Chiral two-photon Rabi model with a Stark term: bounds on ⟨b†b⟩

A doublet (σz = ±1, σ₊ = σ₋† = |↑⟩⟨↓|) couples to untruncated oscillators a and b. In units of a's quantum,
H = a†a + b†b + 2.5σz − 0.25σz a†a + 0.1(a²σ₊ + a†²σ₋) + 0.1(b†²σ₊ + b²σ₋).
Enclose ⟨b†b⟩ in the lowest of the states that H connects to |0,0,↓⟩ (no quanta in a, none in b).

Bounds are rounded outwards (lower ones down, upper ones up), and pivots are rounded down. Widths come from the printed numbers.

a²σ₊ annihilates |0,0,↓⟩, and b†²σ₊ and a†²σ₋ alternately generate |0,0,↓⟩, |0,2,↑⟩, |2,2,↓⟩, |2,4,↑⟩, |4,4,↓⟩, …. In this chain d(n) = ⟨n|H|n⟩ and β(n) = ⟨n−1|H|n⟩², counting sites from 0.
|2j,2j,↓⟩: d(2j) = 2j + 2j − 2.5 + 0.25(2j) = 4.5j − 2.5, β(2j) = 0.01(2j)(2j−1).
|2j,2j+2,↑⟩: d(2j+1) = 2j + (2j+2) + 2.5 − 0.25(2j) = 3.5j + 4.5, β(2j+1) = 0.01(2j+2)(2j+1).
Thus d = −2.5, 4.5, 2, 8, 6.5, 11.5, 11, 15, … and β = 0, 0.02, 0.02, 0.12, 0.12, 0.3, 0.3, 0.56, ….

The lowest state is a trial state for H + εb†b, whose lowest level therefore obeys E(ε) ≤ E(0) + ε⟨b†b⟩. So E(0) is needed from above, and E(±ε) from below. The state ψ = (50, −1) has Σψ² = 2501 and Σdψ² = −6250 + 4.5 = −6245.5, and the links subtract 2(50√0.02) ≥ 14.14, so ⟨H⟩ ≤ (−6245.5 − 14.14)/2501 ≤ −2.5028. Its own value of b†b, (2)/2501 ≈ 8.00e-4, is no bound.

For ε = 0.05, d(2j) = 4.6j − 2.5 and d(2j+1) = 3.6j + 4.6. For any weight q > 0, a link can lower the energy by at most qψ(n)² + (β/q)ψ(n−1)², by a completed square. So H ≥ diag R, with R(n) = d(n) − q(n) − β(n+1)/q(n+1) and q(0) = 0. The weights q(2j) = 1.6(2j) and q(2j+1) = 1.6(2j+2) give
R(2j) = 4.6j − 2.5 − 1.6(2j) − 0.00625(2j+1) = 1.3875j − 2.50625,
R(2j+1) = 3.6j + 4.6 − 1.6(2j+2) − 0.00625(2j+1) = 0.3875j + 1.39375.
Beyond site 3, R(n) ≥ R(4) = 0.26875 ≥ x = −2.503, so there the pivots of H − x, eliminated inwards by p(n) = d(n) − x − β(n+1)/p(n+1), are at least q(n). From q(4) = 6.4, rounding down:
p(3): 10.703 − 0.12/6.4 → 10.6842
p(2): 4.603 − 0.12/10.6842 → 4.5917
p(1): 7.103 − 0.02/4.5917 → 7.0986
p(0): 0.003 − 0.02/7.0986 → 0.0001
All are positive, so E(0.05) ≥ −2.503.

For ε = −0.05, d(2j) = 4.4j − 2.5 and d(2j+1) = 3.4j + 4.4. The same q gives R(2j) = 1.1875j − 2.50625 and R(2j+1) = 0.1875j + 1.19375. Beyond site 3, R(n) ≥ R(4) = −0.13125 ≥ x = −2.503, and from q(4) = 6.4:
p(3): 10.303 − 0.12/6.4 → 10.2842
p(2): 4.403 − 0.12/10.2842 → 4.3913
p(1): 6.903 − 0.02/4.3913 → 6.8984
p(0): 0.003 − 0.02/6.8984 → 0.0001
So E(−0.05) ≥ −2.503.

Hence ⟨b†b⟩ ≥ (−2.503 + 2.5028)/0.05 = −0.004 (which is trivial) and ⟨b†b⟩ ≤ (−2.5028 + 2.503)/0.05 = 0.004. With more digits in the energies, and ⟨b†b⟩ ≈ 8.17e-4 as the scale:
last site kept | ε | lower | upper | width/⟨b†b⟩
1 | ±0.1 | 0.000768 | 0.000867 | 0.12
1 | ±0.01 | 0.00055 | 0.00108 | 0.65
1 | ±0.001 | −0.0018 | 0.0034 | 6.4
3 | ±0.1 | 0.000794 | 0.000842 | 0.059
3 | ±0.01 | 0.0008148 | 0.0008196 | 0.0059
3 | ±0.001 | 0.00081680 | 0.00081750 | 8.6e-4
5 | ±0.1 | 0.000794 | 0.000842 | 0.059
5 | ±0.01 | 0.0008148 | 0.0008196 | 0.0059
5 | ±0.001 | 0.00081680 | 0.00081750 | 8.6e-4

The curvature −E″(0) ≈ 4.7e-4 adds about 4.7e-4|ε| to the width at small ε, while errors in the energies are divided by |ε|. From the row with last site 5 and ε = ±0.001, 0.00081680 ≤ ⟨b†b⟩ ≤ 0.00081750.